Cutting a C₂₃H₁₇ anion with four hexagons into fragments: lower bounds in the Hubbard model

The neutral parent is C₂₃H₁₇, with the SMILES C=CC1=Cc2cccc3cc(C=Cc4ccccc4)cc(c23)[CH]1. Its 23 carbons, numbered in that order, have one π orbital each, and the 26 bonds are 1–2–…–19, 20–21–22, 3–23, 5–22, 9–22, 11–20, 14–19 and 21–23. The Hamiltonian is H = −t Σ hᵢⱼ + U Σ nᵢ↑nᵢ↓, where hᵢⱼ = Σσ (c†ᵢσ cⱼσ + h.c.) hops along a bond. Here t = 1 and U = 3, so energies are in units of t.

We bound E₀, the lowest energy of this finite lattice model with 24 π electrons, using interacting pieces of at most six atoms.

Bounds are rounded outwards (lower ones down, upper ones up), unless marked “about”. Gaps and percentages come from the printed numbers.

From above, the best determinant found, with Sᶻ = 1, gives −12.946 and a matrix-product state of bond dimension 300 gives E₀ ≤ −15.686, with a hopping energy of −27.8. For a lower bound, put xᵢ = nᵢ − 1 and qᵢ = xᵢ²/2. Since Σxᵢ = 1, the on-site terms equal 3Σqᵢ + 1.5, and any multiple μ(Σxᵢ − 1) can be subtracted. If H is cut into pieces, E₀ is at least the sum of their lowest eigenvalues, each taken over all electron numbers N and spins S (Anderson's bound).

Start with the bonds. Each term is shared equally among those of the 26 pieces that contain it. Here μ = 1.8, which leaves a constant of 3.3. Like pieces share a row.

piece | how many | N, S | energy ≥
−h₁₂ + 3q₁ + 1.5q₂ − 1.8x₁ − 0.9x₂ | 1 | 2, 0 | −1.2313
−h₂₃ + 1.5q₂ + q₃ − 0.9x₂ − 0.6x₃ | 15 | 2, 0 | −1.4820
−h₅,₂₂ + q₅ + q₂₂ − 0.6(x₅ + x₂₂) | 3 | 2, 0 | −1.5616
−h₆₇ + 1.5(q₆ + q₇) − 0.9(x₆ + x₇) | 7 | 2, 0 | −1.3861

So E₀ ≥ 3.3 − 1.2313 − 15×1.4820 − 3×1.5616 − 7×1.3861 = −34.5488. The pieces' ground states disagree: ⟨q₂⟩ is 0.144 in {1, 2} but 0.179 in {2, 3} (the symmetry-averaged trial state has 0.128). Moving a little of a term to the piece where it contributes the higher energy raises the sum.

The next table tunes the shares, then adds a free-electron piece that spans the whole graph (its minimum is −Σ|one-electron levels|), and then lets overlapping pieces trade terms Sᵢ·Sⱼ, xᵢxⱼ and longer hops that cancel in the sum. Each entry has its own tuned μ. A piece that lies inside a larger one is dropped. A linking piece is a bond that those rings miss, with its neighbours if that makes at most six.

pieces | how many | atoms in each | equal | tuned | free piece | trades | gap/hopping energy | seconds
bonds | 26 | 2 | −34.55 | −34.34 | −24.27 | −24.27 | 31% | 5.9
stars (an atom and its neighbours) | 22 | 3–4 | −20.88 | −18.84 | −18.84 | −18.63 | 11% | 10
connected triples | 36 | 3 | −23.08 | −21.72 | −20.49 | −20.20 | 16% | 17
hexagons with linking pieces | 8 | 4–6 | −19.54 | −18.56 | −18.14 | −17.79 | 7.6% | 28
connected sets of four | 56 | 4 | −22.80 | −18.48 | −18.48 | −17.82 | 7.7% | 120
bonds with all their neighbours | 25 | 4–6 | −20.60 | −17.97 | −17.97 | −17.16 | 5.3% | 78

For the bonds with all their neighbours, the three steps remove 54%, 0% and 16% of the equal shares' gap. Without the free piece, the tuned bonds do worse than simply dropping U, which gives about −31.12.

Here is a whole certificate on the hexagons with linking pieces, with the shares from the column “tuned” rounded. Here μ = 0.9, which leaves a constant of 2.4. A piece's slack is its mean in the trial state less its bound.

piece | copies | N, S | energy ≥ | slack
−(h₁₂ + h₂₃) − 0.4(h₃₄ + h₃,₂₃) + 3(q₁ + q₂) + 2.1q₃ + 0.3(q₄ + q₂₃) − 0.9(x₁ + x₂) − 0.3x₃ − 0.1(x₄ + x₂₃) | 1 | 6, 0 | −2.185 | 0.179
−0.6(h₃₄ + h₃,₂₃ + h₅,₂₂) − (h₄₅ + h₂₁,₂₃) − 0.5h₂₁,₂₂ + 0.9q₃ + 2.7(q₄ + q₂₃) + 1.7q₅ + 1.5q₂₁ + 1.1q₂₂ − 0.6x₃ − 0.8(x₄ + x₂₃) − 0.4x₅ − 0.5x₂₁ − 0.3x₂₂ | 1 | 7, 1/2 | −3.671 | 0.752
−(h₅₆ + h₆₇ + h₇₈ + h₈₉) − 0.4(h₅,₂₂ + h₉,₂₂) + 1.3(q₅ + q₉) + 3(q₆ + q₇ + q₈) + 0.7q₂₂ − 0.5(x₅ + x₉) − 0.9(x₆ + x₇ + x₈) − 0.4x₂₂ | 1 | 7, 1/2 | −3.979 | 0.519
−(h₉,₁₀ + h₂₀,₂₁) − 0.6h₉,₂₂ − 0.5(h₁₀,₁₁ + h₁₁,₂₀ + h₂₁,₂₂) + 1.7q₉ + 2.6q₁₀ + 0.6q₁₁ + 2.7q₂₀ + 1.5q₂₁ + 1.2q₂₂ − 0.4(x₉ + x₂₁) − 0.8(x₁₀ + x₂₀) − 0.5x₁₁ − 0.2x₂₂ | 1 | 7, 1/2 | −3.528 | 0.802
−0.5(h₁₀,₁₁ + h₁₁,₂₀) − 0.8h₁₁,₁₂ − 0.3h₁₂,₁₃ + 0.4q₁₀ + 2.3q₁₁ + 1.8q₁₂ + 0.2q₁₃ + 0.3q₂₀ − 0.1(x₁₀ + x₂₀) − 0.3x₁₁ − 0.5x₁₂ − 0.2x₁₃ | 1 | 6, 0 | −1.624 | 0.229
−0.2(h₁₁,₁₂ + h₁₃,₁₄) − 0.4h₁₂,₁₃ + 0.1(q₁₁ + q₁₄) + 0.9(q₁₂ + q₁₃) − 0.1(x₁₁ + x₁₄) − 0.2(x₁₂ + x₁₃) | 1 | 5, 1/2 | −0.743 | 0.145
−0.3h₁₂,₁₃ − 0.8h₁₃,₁₄ − 0.5(h₁₄,₁₅ + h₁₄,₁₉) + 0.3q₁₂ + 1.9q₁₃ + 2.1q₁₄ + 0.4(q₁₅ + q₁₉) − 0.2x₁₂ − 0.5x₁₃ − 0.3x₁₄ − 0.1(x₁₅ + x₁₉) | 1 | 6, 0 | −1.603 | 0.238
−0.5(h₁₄,₁₅ + h₁₄,₁₉) − (h₁₅,₁₆ + h₁₆,₁₇ + h₁₇,₁₈ + h₁₈,₁₉) + 0.8q₁₄ + 2.6(q₁₅ + q₁₉) + 3(q₁₆ + q₁₇ + q₁₈) − 0.5x₁₄ − 0.8(x₁₅ + x₁₉) − 0.9(x₁₆ + x₁₇ + x₁₈) | 1 | 7, 1/2 | −3.778 | 0.162

So E₀ ≥ 2.4 − 2.185 − 3.671 − 3.979 − 3.528 − 1.624 − 0.743 − 1.603 − 3.778 = −18.711. The slacks add up to 3.026, which is this certificate's gap up to rounding, and 27% of that lies in the piece on {9, 10, 11, 20, 21, 22}. The best entry in the table of all the cuts gives −17.16 ≤ E₀ ≤ −15.686.